Bazley's bounds for two particles on a 3-sphere, with van der Waals repulsion

Two spin-½ fermions on the surface of a 3-sphere in ℝ⁴ have H = −½(∇₁² + ∇₂²) + V, with V = 80/r⁶ along the chord r, for unit radius. E is the lowest level of symmetry ¹Fᵉ, whose states are functions of r times (ζ₁z₂ − ζ₂z₁)(ζ₁² − ζ₂²), with ζ = x + iy.

Bounds are rounded outwards (lower ones down, upper ones up); a tiny safety margin can shift even round values. Gaps come from the printed numbers.

Write the state as f(r) times the free state with orbital momenta 1 and 3. On f, H = 9 + K + V, and means ⟨…⟩ have the weight r⁶(4 − r²)^(5/2) on [0, 2]. Here Krᵏ = ¼k(k + 12) rᵏ − k(k + 5) rᵏ⁻², so Kr² = −14 + 7r². ⟨Krᵏ⟩ = 0 gives ⟨r⁻⁶⟩ = 1, ⟨r⁻⁴⟩ = 1/2, ⟨r⁻²⟩ = 3/5, ⟨r²⟩ = 2, ⟨r⁴⟩ = 9/2, ⟨r⁶⟩ = 11, ⟨r⁸⟩ = 143/5 and ⟨r¹⁰⟩ = 78.

K has eigenfunctions f₀ = 1 and f₁ = 1 − (1/2)r², at 0 and 7, and ⟨f₁²⟩ = ⟨1 − r² + (1/4)r⁴⟩ = 1 − 2 + 9/8 = 1/8. If P projects on the first n, Schwarz's inequality gives Bazley's V ≥ P(PV⁻¹P)⁻¹P. K plus this smaller operator is an n × n matrix with all other levels untouched, so its levels are lower bounds. V⁻¹ = r⁶/80 needs
⟨f₀|r⁶|f₀⟩ = ⟨r⁶⟩ = 11
⟨f₀|r⁶|f₁⟩ = ⟨r⁶ − (1/2)r⁸⟩ = 11 − 143/10 = −33/10
⟨f₁|r⁶|f₁⟩ = ⟨r⁶ − r⁸ + (1/4)r¹⁰⟩ = 11 − 143/5 + 39/2 = 19/10.
Normalized, V⁻¹ ≈ [[0.1375, −0.1167], [−0.1167, 0.1900]], which is inverted before rounding.
n = 1 gives the level 80/11 ≈ 7.273, but f₁ stays at 7, so only E − 9 ≥ 7.
For n = 2, inverting and adding K gives [[15.1848, 9.3245], [9.3245, 17.9890]], with lowest eigenvalue 16.5869 − √(1.4021² + 9.3245²) ≈ 7.158 < 16, so E − 9 ≥ 7.157.

From above, ⟨1/r⁶ − (1/2)/r⁴⟩ = 1 − 1/4 = 3/4 and ⟨1/r⁶ − 1/r⁴ + (1/4)/r²⟩ = 1 − 1/2 + 3/20 = 13/20 give the Ritz matrix [[80.000, 169.706], [169.706, 423.000]], with lowest eigenvalue 251.5 − √(171.5² + 169.706²) ≈ 10.228. Here are the bounds on E − 9, with gaps relative to V's shift of this level, about 7.43.
n | lower | upper | gap
1 | 7.000 | 80.001 | 983%
2 | 7.157 | 10.228 | 41%
4 | 7.431 | 7.468 | 0.50%
8 | 7.43425 | 7.43457 | 0.0043%
16 | 7.43427586 | 7.43427604 | 2.4×10⁻⁶%
32 | 7.43427589644 | 7.43427589645 | 1.3×10⁻¹⁰%
Altogether 16.43427589644 ≤ E ≤ 16.43427589645.